Free energy of non-touching loops on the square lattice

Each edge of the infinite square lattice is empty (0) or carries a bond (1). A vertex has Boltzmann weight 1 with no bond or two bonds in line; 2 with two bonds at a right angle; and is otherwise forbidden. Bound κ = lim Z^(1/N), where Z sums these weights on a rectangle of N vertices, with the outgoing edges free. The free energy per vertex is −kT ln κ.

Bounds are rounded outwards (lower ones down, upper ones up), and the gaps between them come from the printed numbers.

Let λₙ and μₙ be the growth factors of Z per row on an open strip and on a cylinder, with rows of n vertices. Building Z column by column instead uses a matrix S that is symmetric, because the weights are mirror symmetric. Rayleigh's principle for S, with half of a strip as trial vector, gives κ^(n−m) ≥ λₙ/λₘ for even m < n, and tr Sⁿ gives κⁿ ≤ μₙ for even n (Calkin–Wilf).

Each growth factor is the top eigenvalue of a transfer matrix T, in which a row stands for the n edges that lead to the next. Rows equivalent under spatial symmetry form one class. Entry (i, j) sums the weights of all rows of class j that can follow one of class i. Rows that are forbidden, or that nothing can follow, are left out.

With no vertices a row is one free edge, so λ₀ = 2.
Strip of 1, on 0, 1: T = [2 4; 4 1], so λ₁ = (3 + √65)/2 ≈ 5.5311.
Strip of 2, on 00, 01, 11: T = [2 8 8; 4 9 2; 8 4 1] has the characteristic factor x³ − 12x² − 75x + 350, so λ₂ ≈ 15.395.
Cylinder of 2, joined both ways round, on 00, 01, 11: T = [2 0 8; 0 9 0; 8 0 1] has the characteristic factor x² − 3x − 62, so μ₂ = (3 + √257)/2 ≈ 9.5156.
Strip of 3, on 000, 001, 010, 011, 101, 111: T = [2 8 4 16 8 16; 4 9 8 18 2 4; 4 16 1 4 16 4; 8 18 2 5 4 2; 8 4 16 8 1 0; 16 8 4 4 0 1] maps (38, 33, 33, 30, 29, 27) to (1616, 1419, 1405, 1284, 1233, 1151), so 1233/29 ≤ λ₃ ≤ 1419/33. Numerically, λ₃ ≈ 42.731.
Cylinder of 3, on 000, 001, 011, 111: T = [2 0 24 0; 0 17 0 4; 8 0 9 0; 0 12 0 1] has the characteristic factor x² − 11x − 174, so μ₃ = (11 + √817)/2 ≈ 19.792.
Strip of 4, on 0000, 0001, 0010, 0011, 0101, 0110, 0111, 1001, 1011, 1111: T = [2 8 8 16 16 8 32 8 32 32; 4 9 16 18 18 16 36 2 8 8; 4 16 9 18 18 2 8 16 36 8; 8 18 18 33 8 4 10 4 10 4; 8 18 18 8 33 4 8 4 10 0; 8 32 4 8 8 1 4 32 16 4; 16 36 8 10 8 2 5 8 4 2; 8 4 32 8 8 32 16 1 0 4; 16 8 36 10 10 8 4 0 5 0; 32 16 16 8 0 4 4 4 0 1] maps (53, 46, 46, 42, 40, 42, 37, 41, 37, 34) to (6274, 5492, 5478, 4994, 4734, 4966, 4425, 4849, 4361, 4018), so 4361/37 ≤ λ₄ ≤ 4425/37. Numerically, λ₄ ≈ 118.75.
Cylinder of 4, on 0000, 0001, 0011, 0101, 0111, 1111: T = [2 0 32 16 0 32; 0 25 0 0 44 0; 8 0 41 8 0 4; 8 0 16 33 0 0; 0 44 0 0 9 0; 32 0 16 0 0 1] has the characteristic factor x⁴ − 77x³ − 23x² + 75985x − 1052782, so μ₄ ≈ 62.036.
Cylinder of 6, on 000000, 000001, 000011, 000101, 000111, 001001, 001011, 001111, 010101, 010111, 011011, 011111, 111111: T = [2 0 48 48 0 24 0 192 0 192 96 0 128; 0 41 0 0 108 0 216 0 36 0 0 208 0; 8 0 105 80 0 40 0 172 0 72 36 0 16; 8 0 80 105 0 40 0 64 0 168 36 0 0; 0 108 0 0 169 0 112 0 16 0 0 44 0; 8 0 80 80 0 65 0 72 0 64 128 0 16; 0 108 0 0 56 0 221 0 20 0 0 36 0; 32 0 172 64 0 36 0 57 0 8 16 0 4; 0 108 0 0 48 0 120 0 129 0 0 0 0; 32 0 72 168 0 32 0 8 0 49 8 0 0; 32 0 72 72 0 128 0 32 0 16 33 0 0; 0 208 0 0 44 0 72 0 0 0 0 9 0; 128 0 96 0 0 48 0 24 0 0 0 0 1], so μ₆ ≈ 463.11.

Each eigenvalue lies between a Rayleigh quotient and the largest ratio (Tv)ᵢ/vᵢ of a positive vector (Collatz–Wielandt), and what follows uses those enclosures unrounded, or the exact values. The table skips some odd n, takes the best m, and gives the least gap so far in ln κ over the estimated entropy, Δ ≈ 0.529 per vertex.
n | m | κ ≥ | κ ≤ | gap/Δ | time
1 | 0 | 2.7655 | – | – | <0.01 s
2 | 0 | 2.7744 | 3.0848 | 20% | <0.01 s
3 | 2 | 2.7756 | – | 20% | <0.01 s
4 | 2 | 2.7773 | 2.8065 | 2.0% | <0.01 s
5 | 4 | 2.7775 | – | 2.0% | <0.01 s
6 | 4 | 2.7778 | 2.7816 | 0.26% | <0.01 s
8 | 6 | 2.77794 | 2.77848 | 0.037% | <0.01 s
10 | 8 | 2.777965 | 2.778050 | 0.0058% | 0.02 s
12 | 10 | 2.777968 | 2.777983 | 0.0010% | 0.06 s
14 | 12 | 2.7779691 | 2.7779716 | 0.00017% | 0.2 s
16 | 14 | 2.77796931 | 2.77796973 | 2.9×10⁻⁵% | 1 s

Parity matters here: λ₂/λ₁ = 2.7833 exceeds κ and μ₃^(1/3) = 2.705 is below κ.

Altogether 1.02172019 ≤ ln κ ≤ 1.02172035. With all weights raised to the powers 1 ∓ 0.001, μ₁₆ gives κ ≤ 2.77660115 and κ ≤ 2.77933929. As ln κ is convex in that power, chords to κ ≥ 2.77796931 bound its slope, the mean log weight per vertex: 0.49262 ≤ ⟨ln w⟩ ≤ 0.49304. So the entropy has 0.52868 ≤ ln κ − ⟨ln w⟩ ≤ 0.52911.